# Completing a square for each off-diagonal term: 4 electrons in 4 orbitals of the cation C#C[SH2+] with its C1–C2 bond stretched to 1.55 Å

The cation C₂H₃S⁺ (SMILES C#C[SH2+], with its heavy atoms numbered from the left), with its C1–C2 bond stretched from 1.20 to 1.55 Å. Its heavy atoms lie in the xy plane. We keep 4 electrons in 4 localized RHF/cc-pVDZ orbitals, and freeze the other 26. Filled in the mean field: 1 = σ(C1–C2), 2 = π(C1–C2). Empty: 3 = πz*(C1–C2), 4 = σ*(C1–C2). Only the repulsion integrals that round to at least 20 millihartree in size are kept, and the mean field of the others is included in h.

H = Σ h_pq E_pq + ½ Σ (pq|rs) (E_pq E_rs − δ_qr E_ps), where E_pq = a†_p↑ a_q↑ + a†_p↓ a_q↓. It is defined by these rounded integrals, in units of 10 millihartree, with h_pq = h_qp and (pq|rs) = (qp|rs) = (rs|pq). Any others are zero.
h11 = −257, h22 = −187, h33 = −180, h44 = −170
(11|11) = 66, (11|22) = 47, (11|33) = 48, (11|44) = 65, (22|22) = 43, (22|33) = 41, (22|44) = 48, (33|33) = 49, (33|44) = 51, (44|44) = 68
(12|12) = 6, (13|13) = 3, (14|14) = 15, (24|24) = 3, (34|34) = 4
(33|14) = 4

Proved bounds are rounded outwards, the gaps between them come from the printed numbers, and a number after “at most” is rounded up. Means, estimates and other approximate numbers below are rounded one at a time, so a list of them can miss its exact total in the last digit, and one that shows as zero may just be small. The bounds and gains that are used to compare choices come from unrounded coefficients, so a proof with rounded ones can differ from them. Choices that are combined are tuned again together, so their gains do not simply add.

The aim is to bound the lowest energy E with two up and two down electrons from below, by using the Cauchy–Schwarz inequality to trade every term that moves electrons for terms that only count them.

## A trial state

H is small enough to diagonalize numerically, so we use the ground state and its energy to choose a short trial state, allowing up to nine configurations and 30 determinants in all. For an upper bound, mix these configurations, where |2200⟩ means a†_1↑ a†_1↓ a†_2↑ a†_2↓ acting on the vacuum, and so on:
φ1 = |2200⟩
φ2 = |0202⟩
φ3 = |0220⟩
φ4 = |2002⟩
The determinant |2200⟩ has the energy −2·257 − 2·187 + 66 + 43 + 4·47 − 2·6 = −603. By the Slater–Condon rules, the lower triangle of ⟨φi|H + 603|φj⟩ is
φ1: 0
φ2: 15, 186
φ3: 3, 4, 125
φ4: 3, 6, 0, 113
Take ψ = 50 φ1 − 4 φ2 − φ3 − φ4. Then ⟨ψ|H + 603|ψ⟩ = −3306 and ⟨ψ|ψ⟩ = 2518, so E ≤ −603 − 3306/2518 ≤ −604.31.

## The terms to pay for

Write a1 = a_1↑ and b1 = a_1↓, x1 = a1†a1 and y1 = b1†b1 for their occupations, x1′ = 1 − x1, and so on. Let D be the part of H that is diagonal in these occupations. The ground state can be taken even or odd under reversing all spins. Then a term and its mirror image have the same mean, so we add their coefficients, and we average over each determinant and its mirror image. Measured from −603, D has the values
|2200⟩ 0, |2↑↓0⟩ 10, |2020⟩ 30, |2↑0↓⟩ 49, |↑2↓0⟩ 53, |20↑↓⟩ 64, |↑↓20⟩ 70, |↑20↓⟩ 91, |↑↓↓↑⟩ 94, |↑↑↓↓⟩ 99, |↑↓↑↓⟩ 103, |2002⟩ 113, |↑02↓⟩ 121, |0220⟩ 125, |↑↓02⟩ 142, |02↑↓⟩ 148, |↑0↓2⟩ 155, |0↑2↓⟩ 163, |0202⟩ 186, |0↑↓2⟩ 196, |0022⟩ 216

The amplitude of a single hop can depend on the other occupations. Wherever the hop can act, we can rewrite it by using x + x′ = 1 and the fixed numbers of electrons: the x add up to 2 and the y add up to 2. We choose the form whose pieces will be cheapest, which usually means factors that are rarely 1 in ψ:
a4†a1: 8 x3 + 8 y3 becomes 8 x2′ + 8 y3

The rest of H is then Σ t (X + X†), with these terms.

| term | X | t | 2t ⟨X⟩ in ψ |
| --- | --- | --- | --- |
| 1 | a1†b2†b1a2 | 6 | 0.00 |
| 2 | a1†b3†b1a3 | 3 | 0.00 |
| 3 | a1†b4†b1a4 | 15 | 0.00 |
| 4 | a2†b2†b1a1 | 6 | 0.02 |
| 5 | a2†b4†b2a4 | 3 | 0.00 |
| 6 | a3†b3†b1a1 | 3 | −0.12 |
| 7 | a3†b4†b3a4 | 4 | 0.00 |
| 8 | a4†b4†b1a1 | 15 | −2.38 |
| 9 | a4†b4†b2a2 | 3 | −0.12 |
| 10 | a4†b4†b3a3 | 4 | 0.01 |
| 11 | x2′a4†a1 | 8 | 0.00 |
| 12 | y3a4†a1 | 8 | 0.00 |

## Choosing how to factor each term

If X = ±A†B, and α and β are positive with αβ ≥ t², then
α A†A + β B†B + t (X + X†) = (αA ± tB)†(αA ± tB)/α + (β − t²/α) B†B ≥ 0.
So the term can be traded for −α A†A − β B†B, which is diagonal. In a state where these two have the means p and q, the best ratio is α/β = q/p, and the trade costs 2|t| √(pq). We want the factoring with the smallest pq, among those with at most two fermion operators in each factor. To estimate p and q, use ψ, adding 0.001 to the probability of every determinant, without normalizing again, so that none is free.

Term 3, a1†b4†b1a4:
(b4a1)†(b1a4): ⟨x1y4⟩ ≈ 0.0094 and ⟨x4y1⟩ ≈ 0.0094, which costs about 0.28
−(b1†a1)†(b4†a4): ⟨x1y1′⟩ ≈ 0.009 and ⟨x4y4′⟩ ≈ 0.009, which costs about 0.27
(a4†a1)†(b4†b1): ⟨x1x4′⟩ ≈ 1.005 and ⟨y1y4′⟩ ≈ 1.005, which costs about 30.15
(b1†b4)†(a1†a4): ⟨y1′y4⟩ ≈ 0.0184 and ⟨x1′x4⟩ ≈ 0.0184, which costs about 0.55
−(a4†b4)†(a1†b1): ⟨x4′y4⟩ ≈ 0.009 and ⟨x1′y1⟩ ≈ 0.009, which costs about 0.27
(a4†b1†)†(a1†b4†): ⟨x4′y1′⟩ ≈ 0.0094 and ⟨x1′y4′⟩ ≈ 0.0094, which costs about 0.28
Take −(b1†a1)†(b4†a4).

Term 8, a4†b4†b1a1:
(b4a4)†(b1a1): ⟨x4y4⟩ ≈ 0.01575 and ⟨x1y1⟩ ≈ 1.00225, which costs about 3.77
−(b1†a4)†(b4†a1): ⟨x4y1′⟩ ≈ 0.01535 and ⟨x1y4′⟩ ≈ 1.00185, which costs about 3.72
(a1†a4)†(b4†b1): ⟨x1′x4⟩ ≈ 0.01835 and ⟨y1y4′⟩ ≈ 1.00485, which costs about 4.07
(b1†b4)†(a4†a1): ⟨y1′y4⟩ ≈ 0.01835 and ⟨x1x4′⟩ ≈ 1.00485, which costs about 4.07
−(a1†b4)†(a4†b1): ⟨x1′y4⟩ ≈ 0.01535 and ⟨x4′y1⟩ ≈ 1.00185, which costs about 3.72
(a1†b1†)†(a4†b4†): ⟨x1′y1′⟩ ≈ 0.01575 and ⟨x4′y4′⟩ ≈ 1.00225, which costs about 3.77
Take −(b1†a4)†(b4†a1).

Term 12, y3a4†a1:
(b3a4)†(b3a1): ⟨x4y3⟩ ≈ 0.009 and ⟨x1y3⟩ ≈ 0.009, which costs about 0.14
−(a1†b3)†(a4†b3): ⟨x1′y3⟩ ≈ 0.0094 and ⟨x4′y3⟩ ≈ 0.0094, which costs about 0.15
(y3)†(a4†a1): ⟨y3⟩ ≈ 0.0184 and ⟨x1x4′⟩ ≈ 1.0049, which costs about 2.18
(a1†a4)†(y3): ⟨x1′x4⟩ ≈ 0.018 and ⟨y3⟩ ≈ 0.018, which costs about 0.29
Take (b3a4)†(b3a1).

## Balancing the squares

Factor the other terms by the same rule. The bound will be the lowest value of what is left of D, so no determinant may be lowered too far. Each proof is tuned with a small margin for rounding and a slight preference for small α and β, which can lower its bound a little. With the ratios that suit ψ, |2020⟩ would be left at about −38.1. Shifting the ratios numerically, to make the lowest value as high as possible, gives these.

| term | t | X | α A†A | β B†B | slack in ψ |
| --- | --- | --- | --- | --- | --- |
| 1 | 6 | −(b1†a1)†(b2†a2) | 8.48 x1y1′ | 4.25 x2y2′ | 0.00 |
| 2 | 3 | (b3a1)†(b1a3) | 3 x1y3 | 3 x3y1 | 0.00 |
| 3 | 15 | −(b1†a1)†(b4†a4) | 15 x1y1′ | 15 x4y4′ | 0.00 |
| 4 | 6 | −(b1†a2)†(b2†a1) | 68 x2y1′ | 0.53 x1y2′ | 0.48 |
| 5 | 3 | −(b2†a2)†(b4†a4) | 2.13 x2y2′ | 4.24 x4y4′ | 0.00 |
| 6 | 3 | (b3a3)†(b1a1) | 14 x3y3 | 0.65 x1y1 | 0.53 |
| 7 | 4 | (b4a3)†(b3a4) | 4 x3y4 | 4 x4y3 | 0.00 |
| 8 | 15 | −(b1†a4)†(b4†a1) | 109 x4y1′ | 2.07 x1y4′ | 0.36 |
| 9 | 3 | −(b2†a4)†(b4†a2) | 37 x4y2′ | 0.25 x2y4′ | 0.14 |
| 10 | 4 | (b4a4)†(b3a3) | 10.2 x4y4 | 1.57 x3y3 | 0.08 |
| 11 | 8 | (a1†a2†)†(a2†a4†) | 22.5 x1′x2′ | 2.85 x2′x4′ | 0.00 |
| 12 | 8 | (b3a4)†(b3a1) | 14.3 x4y3 | 4.48 x1y3 | 0.00 |

What is left of D is
|2200⟩ −2.97, |2↑↓0⟩ −2.965, |2020⟩ −2.15, |2↑0↓⟩ 34.24, |↑2↓0⟩ 0.735, |20↑↓⟩ 15.85, |↑↓20⟩ 31.675, |↑20↓⟩ 35.515, |↑↓↓↑⟩ −2.475, |↑↑↓↓⟩ 23.695, |↑↓↑↓⟩ 47.25, |2002⟩ 64.62, |↑02↓⟩ 36.24, |0220⟩ 41.18, |↑↓02⟩ 43.87, |02↑↓⟩ 4.605, |↑0↓2⟩ 13.655, |0↑2↓⟩ 23.72, |0202⟩ −1.2, |0↑↓2⟩ −1.29, |0022⟩ −0.57
Its lowest value gives E ≥ −603 − 2.97 = −605.97. That is at most 1.66 below the upper bound. The slacks in the table account for 1.59, and determinants that are left above the lowest for 0.06. Rounding accounts for the remaining 0.01.

## Looking for better squares

No ratios can do much better with these squares, because they can't rule out a mixture of determinants with about these probabilities, each including its mirror image, in which the terms lower the energy by as much as the squares allow:
|2200⟩ 0.912, |2↑↓0⟩ 0.023, |2020⟩ 0.034, |↑↓↓↑⟩ 0.024, |0202⟩ 0.00018, |0↑↓2⟩ 0.00034, |0022⟩ 0.0057
These are rounded, and any under 0.000001 are left out, so they may not add up to exactly 1.

A new square can help only if it rules that mixture out.
- Another factoring can help only if its pq is smaller for the mixture.
- Putting 1 = a†a + aa† between A† and B, for any spin orbital, gives factors with one more fermion operator, which lower fewer determinants.
- A square of two products lets its term lower the energy, whatever its sign in ψ. If the term doesn't really lower the energy, add a third product that cancels the other two on ψ. Its cross terms change other terms' coefficients.

For each term, we scan all the other factorings, and all the ways to insert 1 just once in its present factoring, to find which cost least for the mixture. We also scan the terms' factors for a third product that cancels well. The candidates are the most promising few of each kind, judged by their costs and by the terms' signs in ψ.

With the best unrounded ratios, the squares so far give about −605.89. Here are the candidates that the scan picks, with costs from the unrounded probabilities, and each with the rise from that when all the ratios are balanced again (computed, not proved).
1. Factor some of term 6 as −(b1†a3)†(b3†a1). Its cost for the mixture goes from 1.18 to 0.44. Rise: 0.26.
2. Insert x2 + x2′ in term 6, for −(b3a3a2)†(b1a2a1) + (a2†b3a3)†(a2†b1a1). Its cost for the mixture goes from 1.18 to 0.26. Rise: 0.50.
3. Factor some of term 8 as (b4a4)†(b1a1). Its cost for the mixture goes from 4.02 to 2.32. Rise: 0.15.
4. Insert x2 + x2′ in term 8, for (b1†a4a2)†(b4†a2a1) − (a2†b1†a4)†(a2†b4†a1). Its cost for the mixture goes from 4.02 to 1.50. Rise: 0.71.
5. Insert x1 + x1′ in term 9, for −(b2†a4a1)†(b4†a2a1) − (a1†b2†a4)†(a1†b4†a2). Its cost for the mixture goes from 0.44 to 0.00. Rise: 0.19.
6. Square b4a4 + b3a3 + 0.1 b1a1 for term 10. That term's full cost for the mixture is 0.13, and it contributes 0.01 in ψ. Rise: 0.16.
We add them in turn, largest rise first, and keep up to four that each gain more than 0.03 plus 6% of the gap to the upper bound, both alone and on top of those already kept. If together they close less than 15% of that gap, we keep none.
Take candidates 2 and 4, for a bound of about −604.57.

What can't be ruled out now is a mixture of determinants with about these probabilities, each including its mirror image, in which the terms lower the energy by as much as the squares allow:
|2200⟩ 0.957, |2↑↓0⟩ 0.027, |2020⟩ 0.00087, |20↑↓⟩ 0.0040, |↑↓20⟩ 0.0033, |0202⟩ 0.0067, |0↑↓2⟩ 0.00085, |0022⟩ 0.00029
These are rounded, and any under 0.000001 are left out, so they may not add up to exactly 1.

With the best unrounded ratios, the squares so far give about −604.57. Here are the candidates that the scan picks, with costs from the unrounded probabilities, and each with the rise from that when all the ratios are balanced again (computed, not proved).
1. Factor some of term 2 as (b1†b3)†(a1†a3). Its cost for the mixture goes from 0.11 to 0.01. Rise: 0.06.
2. Insert x1 + x1′ in term 2, for −(x1b3)†(a1†b1a3). Its cost for the mixture goes from 0.11 to 0.03. Rise: 0.05.
3. Factor some of term 4 as (a1†b1†)†(a2†b2†). Its cost for the mixture goes from 0.14 to 0.08. Rise: 0.04.
4. Insert x4 + x4′ in term 4, for −(b1†a4a2)†(b2†a4a1) − (a4†b1†a2)†(a4†b2†a1). Its cost for the mixture goes from 0.14 to 0.05. Rise: 0.06.
5. Insert y3 + y3′ in term 9, for −(b2†b3a4)†(b4†b3a2) + (b2†b3†a4)†(b3†b4†a2). Its cost for the mixture goes from 0.31 to 0.04. Rise: 0.10.
6. Square b4a4 + b3a3 + 0.1 b1a1 for term 10. That term's full cost for the mixture is 0.05, and it contributes 0.01 in ψ. Rise: 0.06.
Take candidates 5 and 6, for a bound of about −604.42.

We allow only two rounds, so we stop here.

## The improved proof

With |A|² = A†A, subtract
4|b4a4 + b3a3 + 0.1 b1a1|², which takes 4 x4y4 + 4 x3y3 + 0.04 x1y1 from D
That leaves t = 2.6 for term 6, t = 14.6 for term 8 and t = 0 for term 10.

| term | t | X | α A†A | β B†B | slack in ψ |
| --- | --- | --- | --- | --- | --- |
| 1 | 6 | −(b1†a1)†(b2†a2) | 16.9 x1y1′ | 2.14 x2y2′ | 0.00 |
| 2 | 3 | (b3a1)†(b1a3) | 3 x1y3 | 3 x3y1 | 0.00 |
| 3 | 15 | −(b1†a1)†(b4†a4) | 7.33 x1y1′ | 30.7 x4y4′ | 0.00 |
| 4 | 6 | −(b1†a2)†(b2†a1) | 7.77 x2y1′ | 4.64 x1y2′ | 0.07 |
| 5 | 3 | −(b2†a2)†(b4†a4) | 0.53 x2y2′ | 17 x4y4′ | 0.00 |
| 6 | 2.6 | −(b3a3a2)†(b1a2a1) | 85 x2x3y3 | 0.08 x1x2y1 | 0.01 |
| 6 | 2.6 | (a2†b3a3)†(a2†b1a1) | 9 x2′x3y3 | 0.76 x1x2′y1 | 0.00 |
| 7 | 4 | (b4a3)†(b3a4) | 4 x3y4 | 4 x4y3 | 0.00 |
| 8 | 14.6 | (b1†a4a2)†(b4†a2a1) | 175 x2x4y1′ | 1.22 x1x2y4′ | 0.00 |
| 8 | 14.6 | −(a2†b1†a4)†(a2†b4†a1) | 61.7 x2′x4y1′ | 3.46 x1x2′y4′ | 0.00 |
| 9 | 3 | −(b2†b3a4)†(b4†b3a2) | 15 x4y2′y3 | 0.6 x2y3y4′ | 0.00 |
| 9 | 3 | (b2†b3†a4)†(b3†b4†a2) | 104 x4y2′y3′ | 0.09 x2y3′y4′ | 0.01 |
| 11 | 8 | (a1†a2†)†(a2†a4†) | 42.5 x1′x2′ | 1.51 x2′x4′ | 0.00 |
| 12 | 8 | (b3a4)†(b3a1) | 34.2 x4y3 | 1.88 x1y3 | 0.00 |

What is left of D is
|2200⟩ −1.43, |2↑↓0⟩ −1.45, |2020⟩ −1.29, |2↑0↓⟩ 19.305, |↑2↓0⟩ 32.105, |20↑↓⟩ −0.315, |↑↓20⟩ −1.175, |↑20↓⟩ 51.105, |↑↓↓↑⟩ −0.92, |↑↑↓↓⟩ 30.305, |↑↓↑↓⟩ 36.045, |2002⟩ −0.44, |↑02↓⟩ 15.17, |0220⟩ 27.63, |↑↓02⟩ 41.7, |02↑↓⟩ 7.48, |↑0↓2⟩ −0.075, |0↑2↓⟩ 9.73, |0202⟩ −0.77, |0↑↓2⟩ 18.58, |0022⟩ 37.6
Its lowest value gives E ≥ −603 − 1.45 = −604.45. That is at most 0.14 below the upper bound. The slacks in the table account for 0.09, the squares of three products for 0.00, and determinants that are left above the lowest for 0.04. Rounding accounts for the remaining 0.01.

## Result

So −604.45 ≤ E ≤ −604.31 is proved for this Hamiltonian. The window is 0.14 wide (about 1.4 millihartree), against the 1.31 by which the upper bound lies below the lowest determinant. Diagonalizing in floating point gives E ≈ −604.32, which isn't part of the proof.

# The same method for the π electrons of cyclopropenone

Cyclopropenone (C₃H₂O, SMILES O=C1C=C1, with its heavy atoms numbered from the left). Bond lengths in Å: O–C2 1.19; C2–C3, C2–C4 1.43; C3–C4 1.35. We keep 4 electrons in 4 atom-centred combinations of RHF/6-31G* orbitals, and freeze the other 24. They are 1 = p(O), 2 = p(C2), 3 = p(C3), 4 = p(C4). Only the Coulomb integrals (pp|qq) are kept, and the mean field of the others is included in h.

H = Σ h_pq E_pq + ½ Σ (pq|rs) (E_pq E_rs − δ_qr E_ps), where E_pq = a†_p↑ a_q↑ + a†_p↓ a_q↓. It is defined by these rounded integrals, in units of 5 millihartree, with h_pq = h_qp and (pq|rs) = (qp|rs) = (rs|pq). Any others are zero.
h11 = −313, h22 = −285, h33 = −238, h44 = −238, h12 = −36, h13 = 6, h14 = 6, h23 = −24, h24 = −24, h34 = −26
(11|11) = 162, (11|22) = 77, (11|33) = 40, (11|44) = 40, (22|22) = 133, (22|33) = 64, (22|44) = 64, (33|33) = 125, (33|44) = 67, (44|44) = 125

The aim is to bound the lowest energy E with two up and two down electrons from below, by using the Cauchy–Schwarz inequality to trade every term that moves electrons for terms that only count them.

## A trial state

H is small enough to diagonalize numerically, so we use the ground state and its energy to choose a short trial state, allowing up to nine configurations and 30 determinants in all. For an upper bound, mix these configurations, where |20↑↓⟩ means a†_1↑ a†_1↓ a†_3↑ a†_4↓ acting on the vacuum, and so on:
φ1 = |↑↓↑↓⟩ − |↑↓↓↑⟩ − |↓↑↑↓⟩ + |↓↑↓↑⟩
φ2 = |20↑↓⟩ − |20↓↑⟩
φ3 = |↑↓20⟩ − |↓↑20⟩ + |↑↓02⟩ − |↓↑02⟩
φ4 = |2020⟩ + |2002⟩
φ5 = |2↑↓0⟩ − |2↓↑0⟩ + |2↑0↓⟩ − |2↓0↑⟩
φ6 = |↑2↓0⟩ − |↓2↑0⟩ + |↑20↓⟩ − |↓20↑⟩
φ7 = |02↑↓⟩ − |02↓↑⟩
φ8 = |0220⟩ + |0202⟩
φ9 = |2200⟩
The determinant |↑↓↑↓⟩ has the energy −313 − 285 − 238 − 238 + 77 + 40 + 40 + 64 + 64 + 67 = −722. By the Slater–Condon rules, the lower triangle of ⟨φi|H + 722|φj⟩ is
φ1: 0
φ2: −144, 18
φ3: −208, 0, 232
φ4: 0, −104, −144, 134
φ5: −24, −96, −24, −96, 28
φ6: 96, 0, 96, 0, 144, 120
φ7: −144, 0, 0, 0, 0, 24, 264
φ8: 0, 0, −144, 0, 0, 24, −104, 380
φ9: 0, 0, 0, 0, −96, 24, 0, 0, 129
Take ψ = 39 φ1 + 50 φ2 + 25 φ3 + 33 φ4 + 29 φ5 − 20 φ6 + 15 φ7 + 9 φ8 + 14 φ9. Then ⟨ψ|H + 722|ψ⟩ = −2364886 and ⟨ψ|ψ⟩ = 21534, so E ≤ −722 − 2364886/21534 ≤ −831.82.

## The terms to pay for

The ground state can be taken even or odd under reversing all spins. Then a term and its mirror image have the same mean, so we add their coefficients, and we average over each determinant and its mirror image. Measured from −722, D has the values
|↑↓↓↑⟩ 0, |↑↓↑↓⟩ 0, |↑↑↓↓⟩ 0, |20↑↓⟩ 9, |2↑↓0⟩ 33, |2↑0↓⟩ 33, |↑2↓0⟩ 56, |↑20↓⟩ 56, |↑↓20⟩ 58, |↑↓02⟩ 58, |2020⟩ 67, |2002⟩ 67, |↑02↓⟩ 74, |↑0↓2⟩ 74, |2200⟩ 129, |02↑↓⟩ 132, |0↑2↓⟩ 174, |0↑↓2⟩ 174, |0220⟩ 190, |0202⟩ 190, |0022⟩ 288

The amplitude of a single hop can depend on the other occupations. Wherever the hop can act, we can rewrite it by using x + x′ = 1 and the fixed numbers of electrons: the x add up to 2 and the y add up to 2. We choose the form whose pieces will be cheapest, which usually means factors that are rarely 1 in ψ:
a2†a1: −72 becomes −72 y1′ − 72 y1
a3†a1: 12 becomes 12 x2′ + 12 x2
a3†a2: −48 becomes −48 x1′ − 48 x1
a4†a1: 12 becomes 12 x2′ + 12 x2
a4†a2: −48 becomes −48 x1′ − 48 x1
a4†a3: −52 becomes −52 y3′ − 52 y3

The rest of H is then Σ t (X + X†), with these terms.

| term | X | t | 2t ⟨X⟩ in ψ |
| --- | --- | --- | --- |
| 1 | y1a2†a1 | −72 | −44.87 |
| 2 | y1′a2†a1 | −72 | −10.83 |
| 3 | x2a3†a1 | 12 | −2.92 |
| 4 | x2′a3†a1 | 12 | 0.00 |
| 5 | x1a3†a2 | −48 | −18.25 |
| 6 | x1′a3†a2 | −48 | 0.00 |
| 7 | x2a4†a1 | 12 | −2.92 |
| 8 | x2′a4†a1 | 12 | 0.00 |
| 9 | x1a4†a2 | −48 | −18.25 |
| 10 | x1′a4†a2 | −48 | 0.00 |
| 11 | y3a4†a3 | −52 | −18.04 |
| 12 | y3′a4†a3 | −52 | −24.03 |

## Choosing how to factor each term

Term 1, y1a2†a1:
(b1a2)†(b1a1): ⟨x2y1⟩ ≈ 0.3327 and ⟨x1y1⟩ ≈ 0.5077, which costs about 59.18
−(a1†b1)†(a2†b1): ⟨x1′y1⟩ ≈ 0.2455 and ⟨x2′y1⟩ ≈ 0.4204, which costs about 46.26
(y1)†(a2†a1): ⟨y1⟩ ≈ 0.7531 and ⟨x1x2′⟩ ≈ 0.6228, which costs about 98.62
(a1†a2)†(y1): ⟨x1′x2⟩ ≈ 0.2769 and ⟨y1⟩ ≈ 0.7531, which costs about 65.76
Take −(a1†b1)†(a2†b1).

Term 5, x1a3†a2:
(a3a1)†(a2a1): ⟨x1x3⟩ ≈ 0.31138 and ⟨x1x2⟩ ≈ 0.13036, which costs about 19.34
−(a2†a1)†(a3†a1): ⟨x1x2′⟩ ≈ 0.6228 and ⟨x1x3′⟩ ≈ 0.4417, which costs about 50.35
(x1)†(a3†a2): ⟨x1⟩ ≈ 0.7531 and ⟨x2x3′⟩ ≈ 0.2688, which costs about 43.19
(a2†a3)†(x1): ⟨x2′x3⟩ ≈ 0.31738 and ⟨x1⟩ ≈ 0.75312, which costs about 46.93
Take (a3a1)†(a2a1).

Term 6, x1′a3†a2:
(a1†a3)†(a1†a2): ⟨x1′x3⟩ ≈ 0.1444 and ⟨x1′x2⟩ ≈ 0.2769, which costs about 19.20
−(a1†a2†)†(a1†a3†): ⟨x1′x2′⟩ ≈ 0.0060 and ⟨x1′x3′⟩ ≈ 0.1384, which costs about 2.77
(x1′)†(a3†a2): ⟨x1′⟩ ≈ 0.2829 and ⟨x2x3′⟩ ≈ 0.2688, which costs about 26.47
(a2†a3)†(x1′): ⟨x2′x3⟩ ≈ 0.31738 and ⟨x1′⟩ ≈ 0.28288, which costs about 28.76
Take −(a1†a2†)†(a1†a3†).

Term 12, y3′a4†a3:
(b3†a4)†(b3†a3): ⟨x4y3′⟩ ≈ 0.17901 and ⟨x3y3′⟩ ≈ 0.33444, which costs about 25.45
−(a3†b3†)†(a4†b3†): ⟨x3′y3′⟩ ≈ 0.2457 and ⟨x4′y3′⟩ ≈ 0.4012, which costs about 32.65
(y3′)†(a4†a3): ⟨y3′⟩ ≈ 0.580 and ⟨x3x4′⟩ ≈ 0.450, which costs about 53.13
(a3†a4)†(y3′): ⟨x3′x4⟩ ≈ 0.450 and ⟨y3′⟩ ≈ 0.580, which costs about 53.13
Take (b3†a4)†(b3†a3).

## Balancing the squares

Factor the other terms by the same rule. With the ratios that suit ψ, |0022⟩ would be left at about −659.4. Shifting the ratios numerically, to make the lowest value as high as possible, gives these.

| term | t | X | α A†A | β B†B | slack in ψ |
| --- | --- | --- | --- | --- | --- |
| 1 | −72 | −(a1†b1)†(a2†b1) | 69.03 x1′y1 | 75.1 x2′y1 | 2.35 |
| 2 | −72 | −(a1†b1†)†(a2†b1†) | 156 x1′y1′ | 33.24 x2′y1′ | 0.23 |
| 3 | 12 | −(a3a2)†(a2a1) | 22.5 x2x3 | 6.4 x1x2 | 0.86 |
| 4 | 12 | (a1†a2†)†(a2†a3†) | 7.1 x1′x2′ | 20.3 x2′x3′ | 6.20 |
| 5 | −48 | (a3a1)†(a2a1) | 69.3 x1x3 | 33.25 x1x2 | 7.05 |
| 6 | −48 | −(a1†a2†)†(a1†a3†) | 22.37 x1′x2′ | 103 x1′x3′ | 13.64 |
| 7 | 12 | −(a4a2)†(a2a1) | 24.2 x2x4 | 5.96 x1x2 | 1.03 |
| 8 | 12 | (a1†a2†)†(a2†a4†) | 7.83 x1′x2′ | 18.4 x2′x4′ | 5.62 |
| 9 | −48 | (a4a1)†(a2a1) | 76.7 x1x4 | 30.04 x1x2 | 8.91 |
| 10 | −48 | −(a1†a2†)†(a1†a4†) | 24.11 x1′x2′ | 95.6 x1′x4′ | 12.66 |
| 11 | −52 | (b3a4)†(b3a3) | 30.18 x4y3 | 89.6 x3y3 | 0.11 |
| 12 | −52 | (b3†a4)†(b3†a3) | 66.4 x4y3′ | 40.73 x3y3′ | 0.51 |

What is left of D is
|↑↓↓↑⟩ −194.14, |↑↓↑↓⟩ −194.04, |↑↑↓↓⟩ −194.16, |20↑↓⟩ −193.905, |2↑↓0⟩ −106.59, |2↑0↓⟩ −124.075, |↑2↓0⟩ −95.755, |↑20↓⟩ −113.14, |↑↓20⟩ −185.635, |↑↓02⟩ −171.635, |2020⟩ −185.4, |2002⟩ −171.5, |↑02↓⟩ −193.93, |↑0↓2⟩ −162.545, |2200⟩ 53.35, |02↑↓⟩ −182.105, |0↑2↓⟩ −193.065, |0↑↓2⟩ −161.58, |0220⟩ −173.7, |0202⟩ −159.6, |0022⟩ −82.43
Its lowest value gives E ≥ −722 − 194.16 = −916.16. That is at most 84.34 below the upper bound. The slacks in the table account for 59.17, and determinants that are left above the lowest for 25.16. Rounding accounts for the remaining 0.01.

## Looking for better squares

No ratios can do much better with these squares, because they can't rule out a mixture of determinants with about these probabilities, each including its mirror image, in which the terms lower the energy by as much as the squares allow:
|↑↓↓↑⟩ 0.126, |↑↓↑↓⟩ 0.138, |↑↑↓↓⟩ 0.567, |20↑↓⟩ 0.096, |↑02↓⟩ 0.037, |0↑2↓⟩ 0.035
These are rounded, and any under 0.000001 are left out, so they may not add up to exactly 1.

With the best unrounded ratios, the squares so far give about −916.05. Here are the candidates that the scan picks, with costs from the unrounded probabilities, and each with the rise from that when all the ratios are balanced again (computed, not proved).
1. Factor some of term 1 as (b1a2)†(b1a1). Its cost for the mixture goes from 59.89 to 16.22. Rise: 25.61.
2. Insert x1 + x1′ in term 1, for −(x1′b1)†(a2†b1a1). Its cost for the mixture goes from 59.89 to 29.42. Rise: 20.94.
3. Insert y4 + y4′ in term 9, for (b4a4a1)†(b4a2a1) + (b4†a4a1)†(b4†a2a1). Its cost for the mixture goes from 17.03 to 0.00. Rise: 5.28.
4. Factor some of term 12 as −(a3†b3†)†(a4†b3†). Its cost for the mixture goes from 37.73 to 0.00. Rise: 22.39.
5. Insert x3 + x3′ in term 12, for −(a3†b3†a4)†(x3b3†). Its cost for the mixture goes from 37.73 to 0.00. Rise: 21.37.
Take candidates 1, 2 and 5, for a bound of about −875.49. The other large rises overlap with these.

What can't be ruled out now is a mixture of determinants with about these probabilities, each including its mirror image, in which the terms lower the energy by as much as the squares allow:
|↑↓↓↑⟩ 0.112, |↑↓↑↓⟩ 0.207, |↑↑↓↓⟩ 0.230, |20↑↓⟩ 0.155, |2↑0↓⟩ 0.131, |↑↓02⟩ 0.024, |2002⟩ 0.024, |↑02↓⟩ 0.027, |0↑2↓⟩ 0.090
These are rounded, and any under 0.000001 are left out, so they may not add up to exactly 1.

With the best unrounded ratios, the squares so far give about −875.49. Here are the candidates that the scan picks, with costs from the unrounded probabilities, and each with the rise from that when all the ratios are balanced again (computed, not proved).
1. Factor some of term 3 as −(a1†a2)†(a3†a2). Its cost for the mixture goes from 3.24 to 6.08. Rise: 0.00.
2. Insert y2 + y2′ in term 6, for −(a1†a2†b2)†(a1†a3†b2) − (a1†a2†b2†)†(a1†a3†b2†). Its cost for the mixture goes from 13.60 to 3.79. Rise: 2.97.
3. Factor some of term 7 as −(a1†a2)†(a4†a2). Its cost for the mixture goes from 3.47 to 5.92. Rise: 0.00.
4. Insert y4 + y4′ in term 9, for (b4a4a1)†(b4a2a1) + (b4†a4a1)†(b4†a2a1). Its cost for the mixture goes from 19.76 to 7.74. Rise: 2.88.
5. Insert y4 + y4′ in term 10, for −(a1†a2†b4)†(a1†a4†b4) − (a1†a2†b4†)†(a1†a4†b4†). Its cost for the mixture goes from 12.71 to 0.00. Rise: 2.94.
Take candidates 2, 4 and 5, for a bound of about −864.61.

We allow only two rounds, so we stop here.

## The improved proof

| term | t | X | α A†A | β B†B | slack in ψ |
| --- | --- | --- | --- | --- | --- |
| 1 | −20.5 | (b1a2)†(b1a1) | 24.3 x2y1 | 17.3 x1y1 | 3.72 |
| 1 | −51.5 | −(x1′b1)†(a2†b1a1) | 49.95 x1′y1 | 53.1 x1x2′y1 | 1.56 |
| 2 | −72 | −(a1†b1†)†(a2†b1†) | 138 x1′y1′ | 37.57 x2′y1′ | 0.58 |
| 3 | 12 | −(a3a2)†(a2a1) | 16.9 x2x3 | 8.53 x1x2 | 0.38 |
| 4 | 12 | (a1†a2†)†(a2†a3†) | 14.4 x1′x2′ | 10 x2′x3′ | 3.05 |
| 5 | −48 | (a3a1)†(a2a1) | 39.73 x1x3 | 58 x1x2 | 1.10 |
| 6 | −48 | −(a1†a2†b2)†(a1†a3†b2) | 23.04 x1′x2′y2 | 100 x1′x3′y2 | 3.28 |
| 6 | −48 | −(a1†a2†b2†)†(a1†a3†b2†) | 63.4 x1′x2′y2′ | 36.35 x1′x3′y2′ | 3.62 |
| 7 | 12 | −(a4a2)†(a2a1) | 14.2 x2x4 | 10.15 x1x2 | 0.23 |
| 8 | 12 | (a1†a2†)†(a2†a4†) | 14.9 x1′x2′ | 9.67 x2′x4′ | 2.95 |
| 9 | −48 | (b4a4a1)†(b4a2a1) | 50.9 x1x4y4 | 45.27 x1x2y4 | 0.16 |
| 9 | −48 | (b4†a4a1)†(b4†a2a1) | 29.32 x1x4y4′ | 78.6 x1x2y4′ | 0.11 |
| 10 | −48 | −(a1†a2†b4)†(a1†a4†b4) | 52.6 x1′x2′y4 | 43.81 x1′x4′y4 | 3.55 |
| 10 | −48 | −(a1†a2†b4†)†(a1†a4†b4†) | 26.86 x1′x2′y4′ | 85.8 x1′x4′y4′ | 4.41 |
| 11 | −52 | (b3a4)†(b3a3) | 39.42 x4y3 | 68.6 x3y3 | 0.23 |
| 12 | −52 | −(a3†b3†a4)†(x3b3†) | 78.1 x3′x4y3′ | 34.63 x3y3′ | 0.52 |

What is left of D is
|↑↓↓↑⟩ −142.95, |↑↓↑↓⟩ −142.91, |↑↑↓↓⟩ −142.865, |20↑↓⟩ −142.785, |2↑↓0⟩ −142.655, |2↑0↓⟩ −142.685, |↑2↓0⟩ −127.43, |↑20↓⟩ −138.25, |↑↓20⟩ −142.56, |↑↓02⟩ −131.735, |2020⟩ −121.4, |2002⟩ −142.4, |↑02↓⟩ −142.55, |↑0↓2⟩ −109.885, |2200⟩ −67.88, |02↑↓⟩ −130.48, |0↑2↓⟩ −141.05, |0↑↓2⟩ −97.555, |0220⟩ −119.3, |0202⟩ −140.3, |0022⟩ −140.89
Its lowest value gives E ≥ −722 − 142.95 = −864.95. That is at most 33.13 below the upper bound. The slacks in the table account for 29.45, and determinants that are left above the lowest for 3.67. Rounding accounts for the remaining 0.01.

## Result

So −864.95 ≤ E ≤ −831.82 is proved for this Hamiltonian. The window is 33.13 wide (about 166 millihartree), against the 109.82 by which the upper bound lies below the lowest determinant. Diagonalizing in floating point gives E ≈ −831.89, which isn't part of the proof.